Onsager's lower bound for Mt²⁶⁺

The meitnerium ion Mt²⁶⁺ has 83 electrons and a fixed nucleus, with H = Σᵢ(−½∇ᵢ² − 109/rᵢ) + W (continuum, nonrelativistic, atomic units), where W sums 1/rᵢⱼ over 3403 pairs. Bound its lowest energy E by replacing W with a one-electron potential.

Bounds are rounded outwards (lower ones down, upper ones up). Gaps and percentages come from the printed numbers.

The Hartree–Fock determinant [Xe] 4f¹⁴ 5d¹⁰ 5f⁵ ⁶H° gives E ≤ −38128. Its repulsion, 12105, is a spherical Hartree energy of 12649 less X = 544 for exchange and self-interaction. Dropping W leaves hydrogenic shells with 2, 8, 18, 32 and 23 electrons, so E ≥ −109²(2/2 + 8/8 + 18/18 + 32/32 + 23/50) ≥ −52990.

Smear each electron into a unit cloud ∝ exp(−|x − xᵢ|²/s²). By Newton's theorem two clouds repel by at most 1/rᵢⱼ, and the 83 clouds minus any screening charge σ have positive Coulomb energy, a square that we drop. If σ is a sum of Gaussians with charges q and radii a,

W ≥ Σᵢu(rᵢ) − D,  u(r) = Σq erf(r/√(a² + s²))/r − 1/(√(2π)s),  D = ΣΣqq′/√(π(a² + a′²)).

The electrons are now independent, so E is at least the sum of the 83 lowest levels of −½∇² − 109/r + u, less D. One Gaussian, with q = 68.5, a = 0.17 and s = 0.044, makes u = 68.5 erf(r/√0.030836)/r − 1/(0.044√(2π)) and D = 68.5²/(0.17√(2π)) ≤ 11011.40. Sturm counts bound the levels from below, per electron: 1s² −5510.61, 2s² −1070.13, 2p⁶ −1065.65, 3s² −300.09, 3p⁶ −292.30, 3d¹⁰ −275.60, 4s² −112.45, 4p⁶ −106.52, 4d¹⁰ −93.68, 4f¹⁴ −71.31, 5s² −64.32, 5p⁶ −61.66, 5d¹⁰ −56.27, 5f⁵ −47.97, so E ≥ −28765.67 − 11011.40 ≥ −39778.

Mean radii run from 0.014 to 0.63, so let each electron take, at each r, the allowed s that makes u largest. Each row refits the parameters (the first four rows start from the later ones), and its gap is measured from −38128.

Gaussians in σ | total charge | allowed widths | E ≥ | gap | gap/X | seconds
1 | 68.5 | 0.044 | −39778 | 1650 | 3.03 | 1
4 | 83 | 0.035 | −39185 | 1057 | 1.94 | 1
4 | 83.1 | 0.021, 0.069 | −38837 | 709 | 1.30 | 1
5 | 82.9 | 0.016, 0.039, 0.097 | −38748 | 620 | 1.14 | 1
1 | 67.1 | all | −39490 | 1362 | 2.50 | 0.7
2 | 77.7 | all | −38752 | 624 | 1.15 | 0.9
3 | 81.7 | all | −38669 | 541 | 0.994 | 2
4 | 82.7 | all | −38656 | 528 | 0.971 | 3
5 | 82.9 | all | −38654 | 526 | 0.967 | 3

Of the first row's gap, more Gaussians alone remove 36%, free widths alone 17%, and both 68%.

With the single width 0.035, (q, a) = (4.6, 0.041), (13.5, 0.077), (32.3, 0.19), (32.6, 0.47) gives D ≤ 12053.74 and, per electron, the lower bounds 1s² −5413.97, 2s² −1009.75, 2p⁶ −995.93, 3s² −289.96, 3p⁶ −278.75, 3d¹⁰ −253.53, 4s² −103.19, 4p⁶ −97.21, 4d¹⁰ −84.79, 4f¹⁴ −66.56, 5s² −48.71, 5p⁶ −46.01, 5d¹⁰ −40.77, 5f⁵ −33.83, so E ≥ −27130.45 − 12053.74 ≥ −39185.

The last row's (q, a) = (1.3, 0.012), (4.6, 0.032), (12.8, 0.078), (31.8, 0.19), (32.4, 0.47) gives D ≤ 12467.26 (the unrounded sum of self-energies near 56.2, 264, 838, 2123, 891 and cross terms near 197, 238, 245, 101, 788, 857, 357, 2236, 982, 2293). At a few radii, with one term for each Gaussian and the smeared electron's self-energy last, adding the terms as rounded:

r | best s | u(r) | screened charge 109 − ru
0.01 | 0.0098 | 83 + 151 + 183 + 188 + 78 − 41 = 642 | 102.6
0.02 | 0.013 | 58 + 135 + 179 + 188 + 78 − 31 = 607 | 96.9
0.05 | 0.021 | 25.9 + 86.0 + 158.4 + 183.5 + 77.4 − 19.0 = 512.2 | 83.4
0.1 | 0.034 | 13.0 + 45.9 + 115.6 + 170.5 + 76.4 − 11.7 = 409.7 | 68.0
0.2 | 0.057 | 6.5 + 23.0 + 63.8 + 134.5 + 72.9 − 7.0 = 293.7 | 50.3
0.5 | 0.14 | 2.60 + 9.20 + 25.60 + 63.43 + 55.12 − 2.85 = 153.10 | 32.5
1 | 0.34 | 1.30 + 4.60 + 12.80 + 31.79 + 31.92 − 1.17 = 81.24 | 27.8

Its lowest levels, beside those of the bare nucleus:

subshell | electrons | −109²/2n² | level ≥ | running sum
1s | 2 | −5941 | −5312.98 | −10625.96
2s | 2 | −1485 | −981.96 | −12589.88
2p | 6 | −1485 | −958.42 | −18340.40
3s | 2 | −660 | −283.09 | −18906.58
3p | 6 | −660 | −270.66 | −20530.54
3d | 10 | −660 | −246.84 | −22998.94
4s | 2 | −371 | −97.47 | −23193.88
4p | 6 | −371 | −91.27 | −23741.50
4d | 10 | −371 | −79.43 | −24535.80
4f | 14 | −371 | −62.70 | −25413.60
5s | 2 | −238 | −41.08 | −25495.76
5p | 6 | −238 | −38.26 | −25725.32
5d | 10 | −238 | −33.04 | −26055.72
5f | 5 | −238 | −26.16 | −26186.52

So E ≥ −26186.52 − 12467.26 ≥ −38654, and the gap of 526 is 1.4% of the upper bound's size and 4.3% of the repulsion. Deleting each Gaussian in turn, without refitting, costs 56, 325, 1134, 2690 and 976.

Evaluating each step in the determinant splits the gap (uncertified):

source | first row | last row
smearing | 674 | 229
square: clouds about their spherical mean | 408 | 292
square: that mean minus σ | 491 | 1
the rest: orbital relaxation, mesh and rounding | 77 | 4

The hole energy, u minus the potential of σ, stands in for exchange. Per electron:

orbital | ⟨r⟩ | s there | exchange | hole energy | ratio
1s | 0.014 | 0.011 | −38.6 | −58.9 | 1.5
2s | 0.058 | 0.023 | −16.4 | −28.3 | 1.7
2p | 0.048 | 0.021 | −16.4 | −31.4 | 1.9
3s | 0.14 | 0.043 | −8.66 | −15.6 | 1.8
3p | 0.13 | 0.041 | −8.54 | −16.5 | 1.9
3d | 0.11 | 0.036 | −8.43 | −17.4 | 2.1
4s | 0.29 | 0.079 | −4.77 | −8.71 | 1.8
4p | 0.29 | 0.079 | −4.62 | −8.90 | 1.9
4d | 0.28 | 0.076 | −4.38 | −9.06 | 2.1
4f | 0.26 | 0.071 | −4.01 | −9.19 | 2.3
5s | 0.56 | 0.16 | −2.39 | −4.55 | 1.9
5p | 0.57 | 0.16 | −2.23 | −4.51 | 2.0
5d | 0.59 | 0.17 | −1.91 | −4.33 | 2.3
5f | 0.63 | 0.18 | −1.70 | −3.97 | 2.3

Summed over the determinant's electrons, hole energies overshoot exchange by 41, 114, 151, 153 and 54 in shells n = 1, 2, 3, 4 and 5. The gap is 21 times the 5f orbital's binding energy, 25.0, far too coarse for ionization energies.